Which occupied and virtual blocks of T1 and T2 matter: two C–O π bonds and one lone pair of methyl isocyanate with its N–C3 bond stretched to 2.45 Å

Methyl isocyanate (C₂H₃NO, SMILES CN=C=O, with its heavy atoms numbered from the left), with its N–C3 bond stretched from 1.19 to 2.45 Å. Its heavy atoms lie in the xy plane. Bond lengths in Å: C3–O 1.16. We keep 6 electrons in 7 localized RHF/cc-pVDZ orbitals, and freeze the other 24. Filled in the mean field: 1 = π(C3–O), 2 = πz(C3–O), 3 = sp(C3). Empty: 4 = πz*(C3–O), 5 = π*(C3–O), 6 = outer π(C3–O), 7 = outer πz(C3–O). Outer orbitals lie beyond the valence shells.

H = Σ h_pq E_pq + ½ Σ (pq|rs)(E_pq E_rs − δ_qr E_ps), where E_pq = a_p†a_q + b_p†b_q, and a and b annihilate up and down electrons. Our bounds are for this finite model, defined by these rounded integrals, with h_pq = h_qp, (pq|rs) = (qp|rs) = (rs|pq) and all others zero. Repulsion integrals under 15 were replaced by their mean field. All energies are in millihartree.
h11 = −3122, h22 = −3122, h33 = −2662, h44 = −2607, h55 = −2610, h66 = −1468, h77 = −1482, h13 = −2, h15 = 141, h16 = 399, h24 = 141, h27 = 407, h36 = −23, h47 = −180, h56 = −178
(11|11) = 646, (11|22) = 590, (11|33) = 369, (11|44) = 482, (11|55) = 516, (11|66) = 562, (11|77) = 527, (22|22) = 646, (22|33) = 369, (22|44) = 515, (22|55) = 483, (22|66) = 521, (22|77) = 570, (33|33) = 648, (33|44) = 522, (33|55) = 522, (33|66) = 337, (33|77) = 331, (44|44) = 571, (44|55) = 523, (44|66) = 426, (44|77) = 450, (55|55) = 572, (55|66) = 450, (55|77) = 426, (66|66) = 529, (66|77) = 490, (77|77) = 544
(12|12) = 28, (13|13) = 17, (15|15) = 134, (16|16) = 100, (23|23) = 17, (24|24) = 133, (27|27) = 103, (34|34) = 81, (35|35) = 81, (36|36) = 16, (45|45) = 24, (47|47) = 72, (56|56) = 71, (67|67) = 23
(11|15) = −114, (11|16) = −116, (11|24) = −98, (11|27) = −109, (11|47) = 98, (11|56) = 110, (22|15) = −98, (22|16) = −107, (22|24) = −115, (22|27) = −118, (22|47) = 111, (22|56) = 97, (33|15) = 102, (33|16) = −34, (33|24) = 102, (33|27) = −35, (33|36) = 23, (33|47) = −50, (33|56) = −49, (44|15) = 18, (44|16) = −70, (44|24) = 27, (44|27) = −78, (44|36) = 20, (44|47) = 22, (44|56) = 23, (55|15) = 27, (55|16) = −77, (55|24) = 18, (55|27) = −71, (55|36) = 21, (55|47) = 23, (55|56) = 22, (66|15) = −110, (66|16) = −101, (66|24) = −95, (66|27) = −97, (66|47) = 86, (66|56) = 95, (77|15) = −100, (77|16) = −98, (77|24) = −116, (77|27) = −105, (77|47) = 101, (77|56) = 89
(12|45) = 16, (12|67) = 21, (13|35) = 35, (15|16) = 64, (15|24) = 108, (15|27) = 54, (15|47) = −67, (15|56) = −78, (16|24) = 53, (16|27) = 77, (16|47) = −51, (16|56) = −61, (23|34) = 35, (24|27) = 65, (24|47) = −79, (24|56) = −66, (27|47) = −63, (27|56) = −51, (34|37) = −26, (35|36) = −26, (47|56) = 58

We want the energy E of the lowest singlet to within 2, using only some blocks of the three-index conditions. A block takes each factor from one class of the mean field's orbitals: occupied (o), {1,2,3}; virtual (v), {4,5,6,7}. The variational 2-RDM (two-electron reduced density matrix) lower bound, or bootstrap, is a semidefinite program. Its unknowns are the one- and two-body moments (expectation values), and it minimizes ⟨H⟩ under conditions that the true state meets. The moments that it finds, the minimizer, need not be those of any state. They can be taken real, and averaged over spin rotations and the changes of orbitals' signs that leave H unchanged. We start with the sum rules ⟨N⟩ = 6, ⟨E_pq N⟩ = 6⟨E_pq⟩ and ⟨S²⟩ = 0, and with ⟨O†O⟩ ≥ 0 for every O that removes two electrons (the P condition), adds two (Q) or moves one (G). At each step we try further conditions, shortlist them, and from that list keep the cheapest that meets the target, or else the cheapest that gains at least nine tenths as much as the best. A new block can be a matrix of its own, or share one with other blocks, which adds the entries between them. If it joins the last matrix that we kept, we count only the rise in cost.

For orbital 1, say, α1 = a1†a1, β1 = b1†b1, α1′ = 1 − α1, n1 = E11, m1 = 2 − n1, S1 is its spin, and z1 and d1 project on zero and double occupation. A configuration lists the number of electrons in each orbital. The upper bound comes from a truncated configuration-interaction (CI) trial state, here multireference CISD (up to two electrons moved from 2220000 or 1121100), at −10786.27. Its main configurations, with their weights rounded down, are 2220000 92.8%, 1121100 2.1%, 0220200 1.0%, 2022000 0.99%, 2202000 0.73%, 2200200 0.73%. We build several such states with the help of full CI, which is affordable here, and pick one with a small error. Full CI also guides the search, by showing how much is left to gain. Numbers are computed in floating point unless they are called proved. Proved bounds are rounded outwards. Unproved energies and gains can be off by 1 in their last digit, as we round them so that they add up. Working uses the printed numbers, an expectation value given without working uses the unrounded moments, and a 0 may be a small number rounded.

Step 1. P, Q and G give −10795.84, which leaves a gap of 9.57. We show a few of the moments, rounded, in units of 10⁻⁴. We mostly pick ones that differ a lot from the trial state's, or that a test below depends on.
moment | meaning | trial state | minimizer
d5 | π*(C3–O) doubly occupied | 188 | 269
m1m3 | holes in π(C3–O) times holes in sp(C3) | 8 | 328
m2m3 | holes in πz(C3–O) times holes in sp(C3) | 9 | 326
m2n4 | holes in πz(C3–O) times electrons in πz*(C3–O) | 721 | 1015
m2n7 | holes in πz(C3–O) times electrons in outer πz(C3–O) | 87 | 133
n4n5 | electrons in πz*(C3–O) times electrons in π*(C3–O) | 274 | 684
E51² | a pair from π(C3–O) to π*(C3–O) | −1940 | −2403
Against the trial state, the minimizer changes the terms of H that move no electrons by +13.4. Among the others, it saves most on moving a pair from π(C3–O) to π*(C3–O) (−6.2), then a pair from πz(C3–O) to πz*(C3–O) (−6.2), then two electrons from π(C3–O) and πz(C3–O) to outer π(C3–O) and outer πz(C3–O) (−3.3).
With K = n4 + n5 + n6 + n7 electrons excited, ⟨K(K − 1)⟩/⟨K⟩ would be 1 for double excitations alone. It is 1.05 in the trial state and 1.79 in the minimizer, whose excitations come in larger bunches.

To find the numbered tests, we scan thousands of simple three-index inequalities at the minimizer, and pick a few that it breaks, favouring short ones with a large estimated gain.

Erdahl's T2 condition is ⟨O†O + OO†⟩ ≥ 0 for any sum O of products of a creator followed by two annihilators. The three-body terms cancel.
(1) This tests the amplitude for moving two electrons from π(C3–O) and πz*(C3–O) to πz(C3–O) and π*(C3–O) with the T2 operators u = b5†a2a5, v = b4†a1a5 and w = b5†a1a4, writing (u,v) for ⟨u†v + vu†⟩.
(u,u) = ⟨α2α5β5′ + α2′α5′β5⟩ = ⟨½ n5 − d5 + ⅔ S2·S5⟩ = ½(769) − 269 + ⅔(0) = 115.5
(v,v) = ⟨α1β4′α5 + α1′β4α5′⟩ = ⟨½ n5 + ¼ m1n4 − ¼ m1n5 − ¼ n4n5 + ⅓ S1·S4 + ⅓ S1·S5 + ⅓ S4·S5⟩ = ½(769) + ¼(426) − ¼(1003) − ¼(684) + ⅓(2) + ⅓(−153) + ⅓(−17) = 13.25
(w,w) = ⟨α1α4β5′ + α1′α4′β5⟩ = ⟨½ n4 − ¼ m1n4 + ¼ m1n5 − ¼ n4n5 + ⅓ S1·S4 + ⅓ S1·S5 + ⅓ S4·S5⟩ = ½(772) − ¼(426) + ¼(1003) − ¼(684) + ⅓(2) + ⅓(−153) + ⅓(−17) ≈ 303
(u,v) = ⟨−a1†b5†b4a2⟩ = ⟨−⅓ E12E54 − ⅙ E52E14⟩ = −⅓(−7) − ⅙(4) ≈ 1.7
(u,w) = ⟨a2†a5†a4a1⟩ = ⟨⅙ E21E54 − ⅙ E51E24⟩ = ⅙(−413) − ⅙(790) = −200.5
(v,w) = ⟨−a5†b5†b4a4⟩ = ⟨−½ E54²⟩ = −½(90) = −45
For O = 4u + 3v + 3w, (O,O) = 16(115.5) + 9(13.25) + 9(303) + 24(1.7) + 24(−200.5) + 18(−45) ≈ −887, which is impossible. The trial state gives 315.

T1 is like T2, but for products of three annihilators.
(2) This tests the spins and occupations of πz(C3–O), πz*(C3–O) and outer πz(C3–O) with the T1 operators u = a2a4b7, v = a2b4a7 and w = b2a4a7.
(u,u) = ⟨α2α4β7 + α2′α4′β7′⟩ = ⟨½ m2 − ¼ m2n4 − ¼ m2n7 + ¼ n4n7 + ⅓ S2·S4 − ⅓ S2·S7 − ⅓ S4·S7⟩ = ½(638) − ¼(1015) − ¼(133) + ¼(47) + ⅓(−153) − ⅓(−25) − ⅓(−16) ≈ 6.4
(v,v) = ⟨α2β4α7 + α2′β4′α7′⟩ = ⟨½ m2 − ¼ m2n4 − ¼ m2n7 + ¼ n4n7 − ⅓ S2·S4 + ⅓ S2·S7 − ⅓ S4·S7⟩ = ½(638) − ¼(1015) − ¼(133) + ¼(47) − ⅓(−153) + ⅓(−25) − ⅓(−16) ≈ 92
(w,w) = ⟨β2α4α7 + β2′α4′α7′⟩ = ⟨½ m2 − ¼ m2n4 − ¼ m2n7 + ¼ n4n7 − ⅓ S2·S4 − ⅓ S2·S7 + ⅓ S4·S7⟩ = ½(638) − ¼(1015) − ¼(133) + ¼(47) − ⅓(−153) − ⅓(−25) + ⅓(−16) ≈ 98
(u,v) = ⟨−a4†b7†b4a7⟩ = ⟨⅔ S4·S7⟩ = ⅔(−16) ≈ −10.7
(u,w) = ⟨−a2†b7†b2a7⟩ = ⟨⅔ S2·S7⟩ = ⅔(−25) ≈ −16.7
(v,w) = ⟨−a2†b4†b2a4⟩ = ⟨⅔ S2·S4⟩ = ⅔(−153) = −102
For O = u + v + w, (O,O) = 6.4 + 92 + 98 + 2(−10.7) + 2(−16.7) + 2(−102) ≈ −62, which is impossible. The trial state gives 0.8.

A condition's cost is its number of Lagrange multipliers: one for an equation or inequality, and r(r + 1)/2 for each spin block with r rows, which makes 3724 for P, Q and G. Its least eigenvalue is that of its matrix at the current minimizer, in the moments' units, with a row for each distinct product of operators. Its gain is the rise in the bound when we add it and solve again.
condition | cost | least eigenvalue | gain
T1 on ooo | 37 | 9349 | 0.00
T1 on oov | 744 | −39 | 0.36
T1 on ovv | 1347 | −21 | 1.51
T1 on vvv | 220 | 9364 | 0.00
T2 on o†oo | 423 | −8.1 | 0.07
T2 on o†ov | 3294 | −45 | 0.49
T2 on o†vv | 1347 | 9293 | 0.00
T2 on v†oo | 744 | 9296 | 0.00
T2 on v†ov | 5832 | −50 | 1.27
T2 on v†vv | 2380 | 2.3 | 0.00
We keep T1 on ovv, and the gap falls to 8.06.

Step 2.
moment | meaning | trial state | minimizer
z3 | sp(C3) empty | 168 | 208
m1m3 | holes in π(C3–O) times holes in sp(C3) | 8 | 247
m2m3 | holes in πz(C3–O) times holes in sp(C3) | 9 | 245
S2·S3 | spin correlation of πz(C3–O) and sp(C3) | 0 | −20
E42² | a pair from πz(C3–O) to πz*(C3–O) | −1936 | −2354
⟨K(K − 1)⟩/⟨K⟩ is 1.59, against 1.05 in the trial state.

(3) This tests the amplitude for moving an electron from πz(C3–O) to πz*(C3–O) with the T2 operators u = b3†a2a3 and v = b3†a3a4.
(u,u) = ⟨α2α3β3′ + α2′α3′β3⟩ = ⟨½ m3 − z3 + ⅔ S2·S3⟩ = ½(423) − 208 + ⅔(−20) ≈ −9.8, which is already impossible
(v,v) = ⟨α3β3′α4 + α3′β3α4′⟩ = ⟨½ m3 − z3 + ⅔ S3·S4⟩ = ½(423) − 208 + ⅔(17) ≈ 14.8
(u,v) = ⟨a4†a2α3′ − a4†a2β3′⟩ = ⟨−⅙ E42m3 + ⅓ E43E32⟩ = −⅙(35) + ⅓(−7) ≈ −8.2
For O = 2u + v, (O,O) = 4(−9.8) + 14.8 + 4(−8.2) ≈ −57, which is impossible. The trial state gives 0.4.

T2′ extends T2 by letting each of its two squares add its own single annihilators, on any of the same orbitals, to O.
(4) This tests the spins and occupations of sp(C3) and π*(C3–O) with the T2′ operators u = a3E35 and v = m3a5.
(u,u) = ⟨m3 − z3 − 2 S3·S5⟩ = 423 − 208 − 2(19) = 177
(v,v) = ⟨m3 + 2 z3⟩ = 423 + 2(208) = 839
(u,v) = ⟨½ m3 + z3⟩ = ½(423) + 208 = 419.5
For O = 2u − v, (O,O) = 4(177) + 839 − 4(419.5) = −131, which is impossible. The trial state gives 0.5.

From here on we list a block on its own only if its least eigenvalue is negative, and among the six lowest for single blocks. We try only a few shared matrices: up to five that add a block to the last matrix that we kept and, from step 3, up to two that pair new blocks of the other type, T1 or T2. Where there are more to choose from, we compare their least eigenvalues, and favour low ones. We solve with 12 conditions, and list 7.
condition | cost | least eigenvalue | gain
T1 on oov | 744 | −7.6 | 0.01
T2 on o†oo | 423 | −11 | 0.16
T2 on o†ov | 3294 | −30 | 0.26
T2 on v†ov | 5832 | −16 | 0.32
T1 on ovv and ooo in one matrix | 439 | −43 | 0.72
T1 on ovv and oov in one matrix | 2688 | −27 | 0.23
T1 on ovv and vvv in one matrix | 1252 | −3.1 | 0.02
The last addition has cut the gain of T1 on oov from 0.36 to 0.01. We keep T1 on ovv and ooo in one matrix, and the gap falls to 7.34.

Step 3.
moment | meaning | trial state | minimizer
z3 | sp(C3) empty | 168 | 205
m1m3 | holes in π(C3–O) times holes in sp(C3) | 8 | 149
m2m3 | holes in πz(C3–O) times holes in sp(C3) | 9 | 159
m3n5 | holes in sp(C3) times electrons in π*(C3–O) | 330 | 466
E42² | a pair from πz(C3–O) to πz*(C3–O) | −1936 | −2219
⟨K(K − 1)⟩/⟨K⟩ is 1.39, against 1.05 in the trial state.

(5) This tests the amplitude for moving two electrons from π(C3–O) and πz(C3–O) to πz*(C3–O) and π*(C3–O) with the T1 operators u = b3a4a5, v = a2b3a5 and w = a1a2b3.
(u,u) = ⟨β3α4α5 + β3′α4′α5′⟩ = ⟨½ m3 − ¼ m3n4 − ¼ m3n5 + ¼ n4n5 − ⅓ S3·S4 − ⅓ S3·S5 + ⅓ S4·S5⟩ = 70
(v,v) = ⟨α2β3α5 + α2′β3′α5′⟩ = ⟨½ n5 + ¼ m2m3 − ¼ m2n5 − ¼ m3n5 − ⅓ S2·S3 + ⅓ S2·S5 − ⅓ S3·S5⟩ = 206
(w,w) = ⟨α1α2β3 + α1′α2′β3′⟩ = ⟨1 − ½ m1 − ½ m2 − ½ m3 + ¼ m1m2 + ¼ m1m3 + ¼ m2m3 + ⅓ S1·S2 − ⅓ S1·S3 − ⅓ S2·S3⟩ = 9328
(u,v) = ⟨a4†a2β3′ − a4†a2α5⟩ = ⟨⅓ E42m3 − ⅙ E42n5 − ⅙ E43E32 + ⅙ E52E45⟩ = 68
(u,w) = ⟨a4†a5†a2a1⟩ = ⟨⅙ E41E52 − ⅙ E51E42⟩ = 765
(v,w) = ⟨a5†a1 − a5†a1α2′ − a5†a1β3′⟩ = ⟨½ E51 − ⅙ E51m2 − ⅓ E51m3 − ⅙ E52E21 + ⅙ E53E31⟩ = 186
For O = 13u − 3v − w, (O,O) = 169(70) + 9(206) + 9328 − 78(68) − 26(765) + 6(186) = −1066, which is impossible. The trial state gives 1808.

(6) This tests the amplitude for moving an electron from πz(C3–O) to πz*(C3–O) with the T2′ operators u = b3†a3b4, v = α3′a2 and w = β3′a2.
(u,u) = ⟨α3β3′β4 + α3′β3β4′⟩ = ⟨½ m3 − z3 − ⅔ S3·S4⟩ = ½(416) − 205 − ⅔(2) ≈ 1.7
(v,v) = ⟨α2α3′ + α2′α3′⟩ = ⟨½ m3⟩ = ½(416) = 208
(w,w) = ⟨α2β3′ + α2′β3′⟩ = ⟨½ m3⟩ = ½(416) = 208
(u,v) = ⟨−a3†b4†b3a2⟩ = ⟨⅙ E42m3 − ⅓ E43E32⟩ = ⅙(50) − ⅓(2) ≈ 7.7
(u,w) = ⟨a3†b4†b3a2⟩ = ⟨−⅙ E42m3 + ⅓ E43E32⟩ = −⅙(50) + ⅓(2) ≈ −7.7
(v,w) = ⟨α3′β3′⟩ = ⟨z3⟩ = 205
For O = u − v + w, (O,O) = 1.7 + 208 + 208 − 2(7.7) + 2(−7.7) − 2(205) = −23.1, which is impossible. The trial state gives 0.3.

We solve with 12 conditions, and list 6.
condition | cost | least eigenvalue | gain
T2 on o†ov | 3294 | −0.61 | 0.00
T2 on v†ov | 5832 | −12 | 0.32
T1 on ovv, ooo and oov in one matrix | 2988 | −31 | 0.99
T1 on ovv, ooo and vvv in one matrix | 1416 | −4.7 | 0.15
T2 on o†oo and v†ov in one matrix | 9279 | −19 | 0.43
T2 on o†ov and v†ov in one matrix | 17766 | −17 | 0.63
We keep T1 on ovv, ooo and oov in one matrix, and the gap falls to 6.35.

Step 4.
moment | meaning | trial state | minimizer
d7 | outer πz(C3–O) doubly occupied | 7 | 15
m1m3 | holes in π(C3–O) times holes in sp(C3) | 8 | 96
m2m3 | holes in πz(C3–O) times holes in sp(C3) | 9 | 96
S2·S7 | spin correlation of πz(C3–O) and outer πz(C3–O) | −22 | −27
E42² | a pair from πz(C3–O) to πz*(C3–O) | −1936 | −2171
Against the trial state, the minimizer changes the terms of H that move no electrons by +12.4. Among the others, it saves most on moving a pair from πz(C3–O) to πz*(C3–O) (−3.1), then a pair from π(C3–O) to π*(C3–O) (−3.1), then two electrons from π(C3–O) and πz(C3–O) to outer π(C3–O) and outer πz(C3–O) (−3.0).
⟨K(K − 1)⟩/⟨K⟩ is 1.27, against 1.05 in the trial state.

(7) This tests the amplitude for moving an electron from πz*(C3–O) to outer πz(C3–O) with the T2 operators u = b7†a2a7, v = b7†a2a4 and w = b4†a2a7.
(u,u) = ⟨α2α7β7′ + α2′α7′β7⟩ = ⟨½ n7 − d7 + ⅔ S2·S7⟩ = 7
(v,v) = ⟨α2α4β7′ + α2′α4′β7⟩ = ⟨½ n4 − ¼ m2n4 + ¼ m2n7 − ¼ n4n7 + ⅓ S2·S4 + ⅓ S2·S7 + ⅓ S4·S7⟩ = 88
(w,w) = ⟨α2β4′α7 + α2′β4α7′⟩ = ⟨½ n7 + ¼ m2n4 − ¼ m2n7 − ¼ n4n7 + ⅓ S2·S4 + ⅓ S2·S7 + ⅓ S4·S7⟩ = 130
(u,v) = ⟨a7†a4 − a7†a4α2′ − a7†a4β7⟩ = ⟨½ E74 − ½ E74n7 − ⅙ E74m2 − ⅙ E72E24⟩ = −25
(u,w) = ⟨b7†b4α2′ − b7†b4α7⟩ = ⟨−½ E74n7 + ⅓ E74m2 − ⅙ E72E24⟩ = 23
(v,w) = ⟨−a7†b7†b4a4⟩ = ⟨−½ E74²⟩ = −24
For O = 8u + 2v − w, (O,O) = 64(7) + 4(88) + 130 + 32(−25) − 16(23) − 4(−24) = −142, which is impossible. The trial state gives 104.

We solve with 10 conditions, and list 5.
condition | cost | least eigenvalue | gain
T2 on o†ov | 3294 | −0.41 | 0.00
T2 on v†ov | 5832 | −5.2 | 0.17
T1 on ovv, ooo, oov and vvv in one matrix | 2184 | −14 | 0.76
T2 on o†ov and v†vv in one matrix | 11146 | −13 | 0.54
T2 on o†oo and v†ov in one matrix | 9279 | −11 | 0.38
We keep T1 on ovv, ooo, oov and vvv in one matrix, and the gap falls to 5.59.

Step 5.
moment | meaning | trial state | minimizer
n4 | electrons in πz*(C3–O) | 649 | 730
n5 | electrons in π*(C3–O) | 648 | 727
z3 | sp(C3) empty | 168 | 195
E51² | a pair from π(C3–O) to π*(C3–O) | −1940 | −2149
E63n4 | an electron from sp(C3) to outer π(C3–O), times electrons in πz*(C3–O) | −9 | −67
⟨K(K − 1)⟩/⟨K⟩ is 1.22, against 1.05 in the trial state.

(8) This tests the amplitude for moving an electron from sp(C3) to outer π(C3–O) with the T2 operators u = b3†a3a4, v = b3†a2a3 and w = b6†a3a4.
(u,u) = ⟨α3β3′α4 + α3′β3α4′⟩ = ⟨½ m3 − z3 + ⅔ S3·S4⟩ = 0
(v,v) = ⟨α2α3β3′ + α2′α3′β3⟩ = ⟨½ m3 − z3 + ⅔ S2·S3⟩ = 0
(w,w) = ⟨α3α4β6′ + α3′α4′β6⟩ = ⟨½ n4 − ¼ m3n4 + ¼ m3n6 − ¼ n4n6 + ⅓ S3·S4 + ⅓ S3·S6 + ⅓ S4·S6⟩ = 270
(u,v) = ⟨a4†a2α3′ − a4†a2β3′⟩ = ⟨−⅙ E42m3 + ⅓ E43E32⟩ = −1
(u,w) = ⟨b6†b3α3′ − b6†b3α4⟩ = ⟨½ E63m3 − ⅓ E63n4 − ⅙ E43E64⟩ = 18
(v,w) = ⟨a2†b6†b3a4⟩ = ⟨⅙ E23E64 + ⅓ E63E24⟩ = 1
For O = 16u + 9v − w, (O,O) = 256(0) + 81(0) + 270 + 288(−1) − 32(18) − 18(1) = −612, which is impossible. The trial state gives 184.

We solve with 8 conditions, and list 5.
condition | cost | least eigenvalue | gain
T2 on o†oo | 423 | −0.56 | 0.00
T2 on o†ov | 3294 | −0.91 | 0.01
T2 on v†ov | 5832 | −5.6 | 0.14
T2 on o†oo and v†ov in one matrix | 9279 | −12 | 0.26
T2 on o†ov and v†vv in one matrix | 11146 | −12 | 0.36
We keep T2 on o†ov and v†vv in one matrix, and the gap falls to 5.23.

Step 6.
moment | meaning | trial state | minimizer
m2 | holes in πz(C3–O) | 545 | 610
n4 | electrons in πz*(C3–O) | 649 | 732
n5 | electrons in π*(C3–O) | 648 | 727
E42² | a pair from πz(C3–O) to πz*(C3–O) | −1936 | −2134
E51E42 | electrons from π(C3–O) to π*(C3–O) and from πz(C3–O) to πz*(C3–O) | −2863 | −2991

We solve with 8 conditions, and list 5.
condition | cost | least eigenvalue | gain
T2 on v†ov | 5832 | −0.75 | 0.00
T2 on o†ov, v†vv and o†oo in one matrix | 4635 | −1.5 | 0.03
T2 on o†ov, v†vv and o†vv in one matrix | 8955 | −0.74 | 0.03
T2 on o†ov, v†vv and v†oo in one matrix | 6360 | −7.5 | 0.35
T2 on o†ov, v†vv and v†ov in one matrix | 21768 | −7.0 | 0.35
We keep T2 on o†ov, v†vv and v†oo in one matrix, and the gap falls to 4.88.

Step 7.
moment | meaning | trial state | minimizer
m3 | holes in sp(C3) | 337 | 405
n4 | electrons in πz*(C3–O) | 649 | 732
n5 | electrons in π*(C3–O) | 648 | 730
E51² | a pair from π(C3–O) to π*(C3–O) | −1940 | −2133
E51E42 | electrons from π(C3–O) to π*(C3–O) and from πz(C3–O) to πz*(C3–O) | −2863 | −2983
Against the trial state, the minimizer changes the terms of H that move no electrons by +11.2. Among the others, it saves most on moving two electrons from π(C3–O) and πz(C3–O) to πz*(C3–O) and π*(C3–O) (−2.6), then a pair from π(C3–O) to π*(C3–O) (−2.6), then a pair from πz(C3–O) to πz*(C3–O) (−2.6).

We solve with 6 conditions, and list 4.
condition | cost | least eigenvalue | gain
T2 on v†ov | 5832 | −1.6 | 0.02
T2 on o†ov, v†vv, v†oo and o†oo in one matrix | 5715 | −1.7 | 0.30
T2 on o†ov, v†vv, v†oo and o†vv in one matrix | 10899 | −0.74 | 0.07
T2 on o†ov, v†vv, v†oo and v†ov in one matrix | 25800 | −6.4 | 1.10
We keep T2 on o†ov, v†vv, v†oo and v†ov in one matrix, and the gap falls to 3.78.

We stop here, at our limit of seven steps.

These seven additions cost 50264, and fall short of the target. Leaving out each matrix in turn would lose 0.43 and 1.81. For comparison, P, Q and G would leave 5.59 with all of T1 at a cost of 6958, or 1.56 with all of T2′ at a cost of 74781.

For the conditions that we kept, the Lagrange multipliers write H as a constant plus terms with nonnegative expectation values (a sum-of-squares certificate, too long to print). Rounding them and the trial state, checking in exact arithmetic and rounding the result outwards proves −10790.06 ≤ E ≤ −10786.27.
Evaluating the certificate in the trial state shows where the remaining gap is, rounded so as to add up: 0.16 in P, 0.38 in Q, 1.47 in G, 0.42 in T1 on ovv, ooo, oov and vvv in one matrix and 1.35 in T2 on o†ov, v†vv, v†oo and v†ov in one matrix. Full CI gives −10787.53, so 1.26 of the gap is the trial state's own error.